Flux 0 or π in the Hubbard model with exchange on the distorted diamond chain

Spin-½ electrons move on an infinite one-dimensional lattice with sites A, B and C in each cell. Each cell's bonds, with the far end's cell offset in brackets, are of two types:
  α (strong sides): A–B, C–A(1), with t = 1, J = 2
  β (weak sides): A–C, B–A(1), with t = 0.5, J = 0.5
Coordination numbers are 4 for A, and 2 for B and C.

  H = Σ_bonds [−t T_ij + J S_i·S_j] + Σ_sites U d_i,

with T_ij = Σ_σ (c†_iσ c_jσ + h.c.), n_i = n_i↑ + n_i↓, d_i = n_i↑ n_i↓ and S_i the spin at i. Here U = 6. In a second model t has the opposite sign on C–A(1), in every cell. Which has the lower ground-state energy per site e, at n = 1/6, 1/3, 2/3, 5/6 and 1 electrons per site?

Bounds are rounded outwards (lower ones down, upper ones up). Gaps come from the printed numbers.

Only the product of signs around a ring matters. The mean diagonal element of the k-th power of the matrix −t_ij sums closed walks of k steps. For k = 2 to 6 it is 5/3, 0, 5.5, 0 and 245/12 in the first model, and 5/3, 0, 25/6, 0 and 125/12 in the second, so rings of four sites tell them apart.

Lower bounds come from Anderson's argument. In a symmetry-averaged state equivalent terms have equal means, so one cell of H − μ Σ n_i has the same mean as any cluster operator h with the same total coefficient for each type of term. That mean is at least the lowest level of h over all particle numbers. The equivalent sites are B ~ C. In the second model the symmetries may change signs of c, so within a type a hopping on a reversed bond counts with a minus sign. The coefficients are optimized on the sites A0 B0 C0 A1, and then on A0 B0 C0 A1 B1 C1 A2, there with T_ij and S_i·S_j allowed on further pairs, in 2 s a point. Sites are named by position, so B1 is site B of cell 1. Upper bounds are from matrix-product states of bond dimension up to 56. The gap between the two is given relative to the energy that the upper bound gains over uncorrelated sites, filled at random so as to minimize just the on-site terms. These have energy 0.

For the first model at n = 2/3, with sites numbered from 1 as listed, the coefficients on four sites, at μ = −0.87, round to
  h = −2(T_12 + T_34)/2 − (T_13 + T_24)/2 + 4(S_1·S_2 + S_3·S_4)/2 + (S_1·S_3 + S_2·S_4)/2 + 6(d_1 + d_4)/2 + 12(d_2 + d_3)/2 + 0.87(n_1 + n_4)/2 + 1.74(n_2 + n_3)/2.
With 0, 1, 2, … electrons the lowest levels are about 0.00, −0.86, −1.790, −1.64, −1.790, 3.22, 8.60, 15.79, 23.22. The proved minimum gives e ≥ [−1.7903 − 0.87 × 2]/3 ≥ −1.1768.

For the second, the coefficients on four sites, at μ = −1.29, round to
  h = −T_12 + T_34 − 0.5 T_13 − 0.5 T_24 + 2 S_1·S_2 + 2 S_3·S_4 + 0.5 S_1·S_3 + 0.5 S_2·S_4 + 3 d_1 + 3 d_4 + 6 d_2 + 6 d_3 + 0.65 n_1 + 0.64 n_4 + 1.29 n_2 + 1.29 n_3.
The levels are about 0.00, −0.20, −0.637, −0.52, −0.633, 4.93, 10.43, 18.13, 25.74. The proved minimum gives e ≥ [−0.6369 − 1.29 × 2]/3 = −1.0723. A separate certificate, not shown, has less rounded coefficients, and its own minimum over all particle numbers gives −1.0719.

The table's other lower bounds, including all those on 7 sites, come from separate certificates that are not shown. Unless stated otherwise, what follows uses the better lower bound in each row.
n | model | lower bound, 4 sites | lower bound, 7 sites | upper bound | gap
1/6 | first | −0.3563 | −0.3548 | −0.3457 | 2.6%
1/6 | second | −0.2932 | −0.2796 | −0.2761 | 1.3%
1/3 | first | −0.7125 | −0.6750 | −0.6418 | 5.2%
1/3 | second | −0.5862 | −0.5591 | −0.5479 | 2.0%
2/3 | first | −1.1768 | −1.0147 | −0.9956 | 1.9%
2/3 | second | −1.0719 | −1.0203 | −1.0176 | 0.27%
5/6 | first | −1.3218 | −1.0091 | −0.9741 | 3.6%
5/6 | second | −1.2866 | −1.0163 | −0.9846 | 3.2%
1 | first | −1.4347 | −0.9628 | −0.9556 | 0.75%
1 | second | −1.4560 | −0.9668 | −0.9608 | 0.62%

The second energy minus the first lies, at
  n = 1/6: between −0.2796 + 0.3457 = 0.0661 and −0.2761 + 0.3548 = 0.0787, so the first model is lower.
  n = 1/3: between −0.5591 + 0.6418 = 0.0827 and −0.5479 + 0.6750 = 0.1271, so the first model is lower.
  n = 2/3: between −1.0203 + 0.9956 = −0.0247 and −1.0176 + 1.0147 = −0.0029, so the second model is lower.
  n = 5/6: between −1.0163 + 0.9741 = −0.0422 and −0.9846 + 1.0091 = 0.0245, so these bounds do not decide. The trial energies differ by −0.0105.
  n = 1: between −0.9668 + 0.9556 = −0.0112 and −0.9608 + 0.9628 = 0.002, so these bounds do not decide. The trial energies differ by −0.0052.
The 4-site bounds already decide n = 1/6 and 1/3. By continuity the two energies cross between n = 1/3 and 2/3.